Casimir inequalities for a spin-(1, 1, ½, 1, ½) Heisenberg branched chain with five sites and two pendant spins per cell

Each cell n ∈ ℤ has spins aₙ, bₙ, cₙ, dₙ and fₙ of lengths 1, 1, ½, 1 and ½ (ħ = 1), and

H = Σₙ [aₙ·bₙ + bₙ·dₙ + bₙ·cₙ + 2 (cₙ·fₙ + fₙ·cₙ₊₁)].

Bound the ground-state energy per cell, e, in exact rationals by adding angular momenta.

Bounds and percentage ranges are rounded outwards (lower ends down, upper ends up), but a fraction's decimal after ≈ is rounded to the nearest. The gap and percentages come from the printed bounds.

Averaged over n, let x = ⟨aₙ·bₙ + bₙ·dₙ⟩/2, y = ⟨bₙ·cₙ⟩ and z = ⟨cₙ·fₙ + fₙ·cₙ₊₁⟩/2, so that e = 2x + y + 4z. A block here is two groups of spins, with one coupling inside each and one between them. The pairs in a group of total length A add up to [A(A + 1) − Σs(s + 1)]/2, and groups of lengths A ≥ B have a scalar product in [−B(A + 1), AB]. A block's lowest level, averaged over its images under the lattice's symmetries, is a linear inequality on the means, and a linear program combines these.

Single bonds give x ≥ −2, y ≥ −1 and z ≥ −3/4, so e ≥ −4 − 1 − 3 = −8.

Blocks of three spins:
- b₁·(a₁ + d₁) ≥ −1×(2 + 1), so x ≥ −3/2 (the last optimum had −2).
- c₁·(b₁ + f₁) ≥ −½×(3/2 + 1), so y + z ≥ −5/4 (was −7/4).
- f₁·(c₁ + c₂) ≥ −½×(1 + 1), so z ≥ −1/2 (was −3/4).
Then e = 2x + (y + z) + 3z ≥ −3 − 5/4 − 3/2 = −23/4 = −5.75. An optimal point is x = −3/2, y = −3/4, z = −1/2.

Blocks of four spins:
- c₂·(f₁ + b₂ + f₂) ≥ −½×(2 + 1), so y + 2z ≥ −3/2 (was −7/4).
Then e = 2x + (y + 2z) + 2z ≥ −3 − 3/2 − 1 = −11/2 = −5.5. An optimal point is x = −3/2, y = −1/2, z = −1/2. Such blocks of five or six gain nothing in x, y and z alone.

All two-group blocks of up to six among seven consecutive spins (ordered a₁, b₁, c₁, d₁, f₁, a₂, …), with 16 unknowns, stay at −11/2.

From above, take products of blocks in which two groups at full length are coupled to their least total spin. The projection theorem gives the moments, and a bond between blocks has their product. Periods of 1 and 2 cells were searched.
- Single spins, repeated every cell: point a₁, c₁, d₁ up and b₁, f₁ down. Then x = −1, y = −1/2 and z = −1/4, so e ≤ −7/2 = −3.5.
- Pairs: nothing lower was found.
- Up to five spins, repeated every two cells: couple a₁ + c₁ + d₁ (spin 5/2) with b₁ to total spin 3/2, pointing up, so that, for example, ⟨b₁·c₁⟩ = −7/10, ⟨a₁·b₁⟩ = −7/5, ⟨cᶻ₁⟩ = 21/50, ⟨aᶻ₁⟩ = 21/25 and ⟨bᶻ₁⟩ = −3/5; couple f₁ + f₂ (spin 1) with c₂ to total spin ½, pointing down, so that, for example, ⟨f₁·c₂⟩ = −1/2, ⟨fᶻ₁⟩ = −1/3 and ⟨cᶻ₂⟩ = 1/6; couple a₂ + d₂ (spin 2) with b₂ to total spin 1, pointing up, so that, for example, ⟨a₂·b₂⟩ = −3/2, ⟨aᶻ₂⟩ = 3/4 and ⟨bᶻ₂⟩ = −1/2. Then x = (−2×7/5 − 2×3/2)/4 = −29/20, y = (−7/10 − 1/12)/2 = −47/120 and z = (−2×7/50 − 2×1/2)/4 = −8/25, so e ≤ −2743/600 ≈ −4.5717.

Numerically, locally translation-invariant density matrices on 9 spins certify e ≥ −5.16601 (2 s for the best cluster tried), and a matrix-product state of bond dimension 32 certifies e ≤ −5.027 (0.7 s). The gap between the rational bounds −11/2 and −2743/600 is 0.928, about 18% of |e| ≈ 5.027. By the numerical bounds, the rational lower bound's own error is 35 to 51% of that gap.

The matrix-product state has x = −1.468, y = −0.415 and z = −0.419 (uncertified). Its excess over −11/2, which includes its own error, is the sum of each inequality's slack times its multiplier:

inequality | slack | multiplier | product
x ≥ −3/2 | 0.032 | 2 | 0.064
y + 2z ≥ −3/2 | 0.247 | 1 | 0.247
z ≥ −1/2 | 0.081 | 2 | 0.162

These products, from the rounded means, add up to 0.473.